Bound states of a waveguide dead end with one lead

· A · ·
B C D E
· F · ↓

A to F are unit squares. The arrow continues its row or column to infinity. With hard walls, bound the eigenvalues λₙ of −∇² below the continuum.

Bounds are rounded outwards (lower ones down, upper ones up). Gaps and binding energies come from the printed numbers.

The lead is 1 wide, so the continuum's edge is π² = 9.869604. Cutting off the lead and separating these pieces, with Neumann conditions on all sides that aren't entirely wall, can only lower any level that lies below the edge:

piece | size | hard on | levels/π²
A | 1×1 | left, right, top | too high: 1 + (1/2)² = 5/4
B | 1×1 | left, bottom, top | too high: (1/2)² + 1 = 5/4
C | 1×1 | no side | 0 + 0 = 0; too high: 0 + 1 = 1
D | 1×1 | bottom, top | too high: 0 + 1 = 1
E | 1×1 | right, top | (1/2)² + (1/2)² = 1/2; too high: (1/2)² + (3/2)² = 5/2
F | 1×1 | left, right, bottom | too high: 1 + (1/2)² = 5/4

With two values below 1, at most two levels lie there. Hard walls around BCDE give 17/16, too high to show binding.

Cut each lead off. A hard wall at the cut raises the levels. A Robin wall with the coefficient κ = √(t − ε), where t is that lead's threshold, can only lower any level that lies below the energy ε. With ε at the edge, finite elements (Lehmann–Goerisch from below, Ritz from above) bracket the count:

lead kept, in widths | Robin levels ≥ | hard levels ≤ | count | time
0 | 6.575, 8.356, 13.40 | 6.602, 11.64 | 1 to 2 | 0.3 s
1/2 | 6.591, 9.006, 12.87 | 6.595, 10.02 | 1 to 2 | 0.3 s
3/2 | 6.592, 9.236, 11.11 | 6.594, 9.410, 12.76 | 2 | 0.3 s

Putting ε at each level gives the lower bounds below, and trial tails that decay at the rate κ give the upper ones. Binding is the edge minus the upper bound.

n | κ | lower | upper | binding/edge | gap/binding
1 | 1.809 | 6.59299 | 6.59312 | 33.2% | 0.0040%
2 | 0.749 | 9.30820 | 9.30832 | 5.69% | 0.021%

So exactly two levels lie below the edge. The maps give the trial probabilities in percent (uncertified), with the sign of ψ, or ± where both signs matter.

n = 1, with under 1% in the lead:
 ·  7  ·  ·
 7 69  9  1
 ·  7  ·  ·

n = 2, with 34% in the lead:
  ·  <1   ·   ·
 −1  −2 +15 +48
  ·  <1   ·   ·